Proving Temple's hypothesis for ¹A₁′, ³E₁′ and ¹E₁′ in two electrons on five charges 3/4 (regular pentagon, R = 2.5 bohr)

Two electrons move in the continuum around fixed point charges: X(1), X(2), X(3), X(4) and X(5) go round a regular pentagon of side R, where R = 2.5. In atomic units Ĥ = h₁ + h₂ + 1/r₁₂, with h = −∇²/2 − (3/4)/r_X(1) − (3/4)/r_X(2) − (3/4)/r_X(3) − (3/4)/r_X(4) − (3/4)/r_X(5). Energies omit the Coulomb energy among the centres, 5·(9/16)/2.5 + 5·(9/16)/4.045 ≈ 1.820. The point group is D5h, with X(1) at (2.13, 0, 0) and the others placed by symmetry. In each of the sectors ¹A₁′ (totally symmetric), ³E₁′ (transforming like x) and ¹E₁′, the levels are E₀ ≤ E₁ ≤ …, with each multiplet counted once. How much repulsion must a bound on E₁ keep for Temple's inequality to bound E₀?

Bounds are rounded outwards (lower ones and ρ down, upper ones up). Gaps and widths come from the printed numbers, and the gaps are rounded up.

For a normalized ψ of K symmetrized correlated Gaussians, λ = ⟨Ĥ⟩ is an upper bound and r = (Ĥ − λ)ψ is the residual. If λ < ρ ≤ E₁, then (Ĥ − E₀)(Ĥ − ρ) ≥ 0, which gives Temple's E₀ ≥ λ − ‖r‖²/(ρ − λ). Even with half its kinetic energy, h is certified to stay above −1.76. So with T the electrons' kinetic energy and any s > 0, Ĥ + c ≥ (T + s)/2 for c = 3.52 + s/2. Dividing the product by Ĥ + c discounts the residual's short wavelengths, and gives the weighted bound E₀ ≥ λ − μ(ρ + c)/(ρ − λ) for a certified μ ≥ 2⟨r|(T + s)⁻¹|r⟩. Both norms are rounded up far enough to cover the rounding of λ.

The states of h below −0.332 are counted by the eigenvalues above 1 of its Birman–Schwinger kernel. Expanding that in 1425 Sturmians, with a bound on the rest, shows that eigenvalue number 29 is at most 0.97, so there are only 28: 5×a₁′ + 4×e₁′ + 3×a₂″ + 3×e₂′ + 2×e₁″ + e₂″. Gaussian orbitals |i⟩ approximate those, and e₂′ + 2×a₁′ + e₁″ + e₁′ more, marked °, allow for correlation. Bounds on their residuals prove h ≥ Σ eᵢ|i⟩⟨i| − 0.332(1 − P), where P projects on all 36. These are the main ones used below, with their radius about the centre of charge and their e:

orbital | √⟨r²⟩ | e
1a₁′ | 2.13 | −1.4425
1e₁′ | 2.56 | −1.1836
1e₂′ | 3.07 | −0.8542
2a₁′ | 3.7 | −0.7406
3a₁′ | 4.0 | −0.6257
2e₁′ | 5.1 | −0.5741
3e₁′ | 5.5 | −0.4127
5e₁′° | 5.5 | −0.1488

Without repulsion a configuration has its bare energy, the sum of its e. A state with an electron outside P is only known to lie above −1.4425 − 0.332 = −1.7745, a ceiling on every bound from these orbitals. Bazley's projection restores part of the repulsion: by Cauchy–Schwarz, 1/r₁₂ is at least the operator that is (Q r₁₂ Q)⁻¹ on a set Q of configurations and 0 elsewhere, so that replacement lowers every level. A bound is set either by an eigenvalue of the matrix inside Q or by something left outside. Q starts from the lowest two configurations. Each later step adds the lowest one outside if that holds the bound down, and otherwise the one that gains most at that step. The first few give a certificate: with their bare energies D on a diagonal and a rounded matrix M ≥ Q r₁₂ Q, completing squares in D + M⁻¹ − x leaves as many negative ones as there are eigenvalues below x. That is done with the exact M⁻¹ and shown rounded, without terms under 0.0005, and rounding M and x can leave it a little below the table's row for the same configurations. The conclusions use each table's last row, and not these short certificates. Each table also shows how far below λ the two bounds on E₀ fall with that ρ, rounded up.

¹A₁′ has 7·8/2 (a₁′⊗a₁′) + 5·6/2 (e₁′⊗e₁′) + 3·4/2 (a₂″⊗a₂″) + 4·5/2 (e₂′⊗e₂′) + 3·4/2 (e₁″⊗e₁″) + 1·2/2 (e₂″⊗e₂″) = 66 configurations. With K = 128 (110 s), λ = −2.49089872, ‖r‖² = 0.00326, s = 0.5, c = 3.77 and μ = 7.35×10⁻⁷.

added to Q | its bare energy | ρ set by | ρ | ρ − λ | Temple gap | weighted gap
nothing |  | (1e₁′)² | −2.368 | 0.12289872 | 0.0266 | 0.00000839
(1a₁′)² | −1.4425 − 1.4425 = −2.8850 | (1e₁′)² | −2.368 | 0.12289872 | 0.0266 | 0.00000839
(1e₁′)² | −1.1836 − 1.1836 = −2.3672 | 1a₁′ 2a₁′ | −2.184 | 0.30689872 | 0.0107 | 0.00000380
1a₁′ 2a₁′ | −1.4425 − 0.7406 = −2.1831 | 1a₁′ 3a₁′ | −2.069 | 0.42189872 | 0.00773 | 0.00000297
1a₁′ 3a₁′ | −1.4425 − 0.6257 = −2.0682 | Q's matrix | −2.015 | 0.47589872 | 0.00686 | 0.00000272
(1e₂′)² | −0.8542 − 0.8542 = −1.7084 | Q's matrix | −2.004 | 0.48689872 | 0.00670 | 0.00000267
1e₁′ 2e₁′ | −1.1836 − 0.5741 = −1.7577 | Q's matrix | −1.997 | 0.49389872 | 0.00661 | 0.00000264
all 66 |  | Q's matrix | −1.979 | 0.51189872 | 0.00637 | 0.00000258

Dropping the repulsion already gives ρ > λ. For the first three, with x = −2.017:

rows of M | rows of M⁻¹, to four decimals | diagonal of D + M⁻¹ − x
2.78  −0.83  −0.68 | 0.4008  0.0920  0.0558 | −0.4672
−0.83  3.24  0.62 | 0.0920  0.3395  −0.0383 | −0.0107
−0.68  0.62  3.86 | 0.0558  −0.0383  0.2751 | 0.1090

The quadratic form is about −0.467(v₁ − 0.197v₂ − 0.120v₃)² + 0.116(v₃ − 0.236v₂)² + 0.0010v₂². Outside Q nothing is below 1a₁′ 3a₁′ at −2.0682, so E₁ ≥ −2.0682.

³E₁′ has 7·5 (a₁′⊗e₁′) + 5·4 (e₁′⊗e₂′) + 3·3 (a₂″⊗e₁″) + 4·3/2 (e₂′⊗e₂′) + 3·1 (e₁″⊗e₂″) = 73 configurations. With K = 128 (120 s), λ = −2.33412087, ‖r‖² = 0.00482, s = 0.5, c = 3.77 and μ = 2.34×10⁻⁶.

added to Q | its bare energy | ρ set by | ρ | ρ − λ | Temple gap | weighted gap
nothing |  | 1e₁′ 1e₂′ | −2.038 | 0.29612087 | 0.0163 | 0.00001369
1a₁′ 1e₁′ | −1.4425 − 1.1836 = −2.6261 | 1e₁′ 1e₂′ | −2.038 | 0.29612087 | 0.0163 | 0.00001369
1e₁′ 1e₂′ | −1.1836 − 0.8542 = −2.0378 | 1a₁′ 2e₁′ | −2.017 | 0.31712087 | 0.0152 | 0.00001294
1a₁′ 2e₁′ | −1.4425 − 0.5741 = −2.0166 | 1e₁′ 2a₁′ | −1.925 | 0.40912087 | 0.0118 | 0.00001056
1e₁′ 2a₁′ | −1.1836 − 0.7406 = −1.9242 | 1a₁′ 3e₁′ | −1.856 | 0.47812087 | 0.0101 | 0.00000937
1a₁′ 3e₁′ | −1.4425 − 0.4127 = −1.8552 | Q's matrix | −1.822 | 0.51212087 | 0.00942 | 0.00000891
1a₁′ 5e₁′° | −1.4425 − 0.1488 = −1.5913 | Q's matrix | −1.820 | 0.51412087 | 0.00938 | 0.00000888
all 73 |  | Q's matrix | −1.813 | 0.52112087 | 0.00925 | 0.00000879

Dropping the repulsion already gives ρ > λ. For the first three, with x = −1.821:

rows of M | rows of M⁻¹, to four decimals | diagonal of D + M⁻¹ − x
3.68  −0.58  −0.48 | 0.2815  0.0422  0.0242 | −0.5236
−0.58  3.74  0.23 | 0.0422  0.2744  −0.0083 | 0.0576
−0.48  0.23  5.18 | 0.0242  −0.0083  0.1957 | 0.0001

The quadratic form is about −0.524(v₁ − 0.081v₂ − 0.046v₃)² + 0.0610(v₂ − 0.104v₃)² + 0.0005v₃². Outside Q nothing is below 1e₁′ 2a₁′ at −1.9242, so E₁ ≥ −1.9242.

¹E₁′ has 7·5 (a₁′⊗e₁′) + 5·4 (e₁′⊗e₂′) + 3·3 (a₂″⊗e₁″) + 4·5/2 (e₂′⊗e₂′) + 3·1 (e₁″⊗e₂″) + 1·2/2 (e₂″⊗e₂″) = 78 configurations. With K = 128 (110 s), λ = −2.1835362, ‖r‖² = 0.00695, s = 0.5, c = 3.77 and μ = 7.11×10⁻⁶.

added to Q | its bare energy | ρ set by | ρ | ρ − λ | Temple gap | weighted gap
nothing |  | 1e₁′ 1e₂′ | −2.038 | 0.1455362 | 0.0478 | 0.0000847
1a₁′ 1e₁′ | −1.4425 − 1.1836 = −2.6261 | 1e₁′ 1e₂′ | −2.038 | 0.1455362 | 0.0478 | 0.0000847
1e₁′ 1e₂′ | −1.1836 − 0.8542 = −2.0378 | 1a₁′ 2e₁′ | −2.017 | 0.1665362 | 0.0418 | 0.0000749
1a₁′ 2e₁′ | −1.4425 − 0.5741 = −2.0166 | 1e₁′ 2a₁′ | −1.925 | 0.2585362 | 0.0269 | 0.0000508
1e₁′ 2a₁′ | −1.1836 − 0.7406 = −1.9242 | 1a₁′ 3e₁′ | −1.856 | 0.3275362 | 0.0213 | 0.0000416
1a₁′ 3e₁′ | −1.4425 − 0.4127 = −1.8552 | Q's matrix | −1.817 | 0.3665362 | 0.0190 | 0.0000379
1a₁′ 5e₁′° | −1.4425 − 0.1488 = −1.5913 | Q's matrix | −1.815 | 0.3685362 | 0.0189 | 0.0000378
all 78 |  | Q's matrix | −1.809 | 0.3745362 | 0.0186 | 0.0000373

Dropping the repulsion already gives ρ > λ. For the first three, with x = −1.814:

rows of M | rows of M⁻¹, to four decimals | diagonal of D + M⁻¹ − x
2.50  −0.75  −0.56 | 0.4357  0.0867  0.0434 | −0.3764
−0.75  3.65  0.24 | 0.0867  0.2921  −0.0042 | 0.0683
−0.56  0.24  5.14 | 0.0434  −0.0042  0.1995 | −0.0031

The quadratic form is about −0.376(v₁ − 0.230v₂ − 0.115v₃)² + 0.0882(v₂ + 0.066v₃)² + 0.0015v₃². Outside Q nothing is below 1e₁′ 2a₁′ at −1.9242, so E₁ ≥ −1.9242.

Below, E₀ is enclosed by λ and the smallest gap. Separate Ritz calculations bound E₁ from above. The width of E₀'s enclosure is given relative to the ionization energy (the ion's ground energy, from a separate trial function, less this level's upper bound: −1.442 + 2.490 = 1.048 for ¹A₁′, −1.442 + 2.334 = 0.892 for ³E₁′, −1.442 + 2.183 = 0.741 for ¹E₁′).

sector | leading configurations of E₀ → E₁ (uncertified) | E₀ | width | E₁ | E₁ − E₀
¹A₁′ | (1a₁′)² (91%) → (1e₁′)² (79%) | [−2.49090130, −2.49089872] | 0.00025% | [−1.979, −1.957] | [0.511, 0.534]
³E₁′ | 1a₁′ 1e₁′ (98%) → 1a₁′ 2e₁′ (90%) | [−2.33412966, −2.33412087] | 0.00099% | [−1.813, −1.808] | [0.521, 0.527]
¹E₁′ | 1a₁′ 1e₁′ (89%) → 1a₁′ 2e₁′ (79%) | [−2.1835735, −2.1835362] | 0.0050% | [−1.809, −1.804] | [0.374, 0.380]

The second Ritz value of ψ's Gaussians, −1.800 in ³E₁′ and −1.799 in ¹E₁′, is above E₁ and would be a false ρ. The lowest triplet is ³E₁′, as the same methods give ³A₂′ ≥ −2.0588, ³A₂″ ≥ −2.0239, ³E₂′ ≥ −2.0015 and at least −1.9259 in every other sector.